Free energy of the three-state Potts antiferromagnet on the honeycomb lattice

The infinite honeycomb lattice has sites A and B in each cell (x,y). The bonds are A–B, A–B(−1,0), A–B(0,−1) and their translates, where a bare letter means cell 0. Each site has one of the colours a, b, c, and δᵢⱼ is 1 for equal colours and 0 otherwise. The Boltzmann weight has a factor (1/10)^δᵢⱼ for each bond. Z sums these weights on a box of N sites with free boundaries. Bound p = lim (ln Z)/N, which is −βf per site.

Bounds are rounded outwards (lower ones down, upper ones up). Gaps and percentages come from the printed numbers.

Give the states a, b, c independent probabilities (1/32, 1/32, 15/16) on A; (306/613, 306/613, 1/613) on B. By Gibbs–Bogoliubov, p is at least any state's entropy plus its mean log weight, here 0.4906 + 0.0491 ln(1/10), so p ≥ 0.3775.

Order the sites by y, then x, then letter, and write the weight as a product of one factor W per site, which depends on that site and on a few earlier ones, its shield. Summing over the last site turns its W into a number R(shield), and so on backwards, so each site multiplies Z by between min R and max R. Moving a positive factor from some sites in one W to their translates in another leaves p unchanged, and can make R more even. Each site is numbered 0, and its shield 1, 2, … is the first k of its list, but always includes those before the semicolon, with which it interacts.
A: B(−1,0), B(0,−1); B(1,−1), B(2,−1), B(3,−1), B(−2,0), B(4,−1), B(−3,0)
B: A; B(1,−1), B(−1,0), B(2,−1), B(3,−1), B(−2,0), B(4,−1), B(−3,0)
Shield states are listed up to permuting the colours.

With nothing moved, only the sites that interact with site 0 matter.
A: W = (1/10)^(δ₀₁ + δ₀₂), so R(aa) = 1/100 + 2 = 201/100, R(ab) = 2×1/10 + 1 = 6/5.
B: W = (1/10)^δ₀₁, and R = 1/10 + 2 = 21/10 always.
Hence 6/5 × 21/10 ≤ e^(2p) ≤ 201/100 × 21/10, and 0.462 ≤ p ≤ 0.721.

At k = 2, move factors from 1,2 of A to 0,2 of B.
A: W = (1/10)^(δ₀₁ + δ₀₂) · (3/5)^δ₁₂, so R(aa) = 3/500 + 2×3/5 = 603/500, R(ab) = 2×1/10 + 1 = 6/5.
B: W = (1/10)^δ₀₁ · (5/3)^δ₀₂, so R(aa) = 1/6 + 2 = 13/6, R(ab) = 1/10 + 5/3 + 1 = 83/30.
Hence 6/5 × 13/6 ≤ e^(2p) ≤ 603/500 × 83/30, and 0.477 ≤ p ≤ 0.603.

At k = 3, move factors from 1,2 of A to 0,2 of B; 2,3 of A to 3,0 of B; 1,2 of B to 0,3 of A and 1,3 of B to 0,1 of A.
A: W = (1/10)^(δ₀₁ + δ₀₂) · (7/11)^δ₁₂ · (9/10)^δ₂₃ · (5/6)^δ₀₃ · (21/22)^δ₀₁, so R(aaa) = 0.0046 + 2×0.5727 = 1.150, R(aab) = 0.0061 + 0.5303 + 0.6364 ≈ 1.173, R(aba) = 0.080 + 0.100 + 1 = 1.180, R(abb) = 0.086 + 0.075 + 0.900 = 1.061, R(abc) = 0.0955 + 0.1000 + 0.8333 ≈ 1.029.
B: W = (1/10)^δ₀₁ · (11/7)^δ₀₂ · (10/9)^δ₀₃ · (6/5)^δ₁₂ · (22/21)^δ₁₃, so R(aaa) = 0.220 + 2×1.257 = 2.734, R(aab) = 0.189 + 1.333 + 1.200 = 2.722, R(aba) = 0.116 + 1.646 + 1.048 = 2.810, R(abb) = 0.100 + 1.746 + 1 = 2.846, R(abc) = 0.1000 + 1.5714 + 1.1111 ≈ 2.783.
Hence, rounding outwards, 1.028 × 2.721 ≤ e^(2p) ≤ 1.180 × 2.847, and 0.514 ≤ p ≤ 0.606.

Next, arbitrary moved factors are optimized for each side separately, the lower one by a local search. The upper bound is then the Markov entropy decomposition, which replaces the entropy per site by that of a site given its shield. Gaps are relative to Δ = p + 0.0527, the gain over uniformly random states, which is 0.623 at the midpoint of the best bounds.
k | shield states | p ≥ | p ≤ | gap/Δ | time
1 | 3 | 0.462 | 0.721 | 42% | 0.1 s
2 | 4 | 0.515 | 0.602 | 14% | 0.1 s
3 | 10 | 0.550 | 0.598 | 7.7% | 0.2 s
4 | 28 | 0.561 | 0.577 | 2.6% | 0.2 s
5 | 82 | 0.5660 | 0.5758 | 1.6% | 0.3 s
6 | 244 | 0.5680 | 0.5719 | 0.63% | 0.6 s
7 | 730 | 0.5690 | 0.5714 | 0.39% | 5 s
8 | 2,188 | 0.5695 | 0.5706 | 0.18% | 5 s

Adding B(2,−1) for A and B(2,−1) for B at k = 4 divides the gap by 3.0, while adding B(3,−1) for A and B(3,−1) for B at k = 5 removes 39% of it. The Bethe approximation, 0.5636, lies 0.95% of Δ below the best lower bound. At k = 6, the upper bound is 0.721 with nothing moved, no better with one-site factors, 0.5800 with pairs, 0.5733 with triples and 0.5719 with four-site factors, as with all factors.

The local distribution that attains the k = 8 upper bound has, uncertified, ⟨δᵢⱼ⟩ = 0.043, against 0.033 in the product state. With the weight (1/10)^(δᵢⱼ) changed to w^(δᵢⱼ), the bounds on p are these.
w | product state ≥ | k = 6 ≥ | k = 6 ≤
1/20 | 0.357 | 0.5338 | 0.5412
1/15 | 0.363 | 0.5453 | 0.5512
1/10 | 0.377 | 0.5680 | 0.5719
1/8 | 0.389 | 0.5850 | 0.5877
1/6 | 0.413 | 0.6130 | 0.6146
1/4 | 0.472 | 0.66826 | 0.66870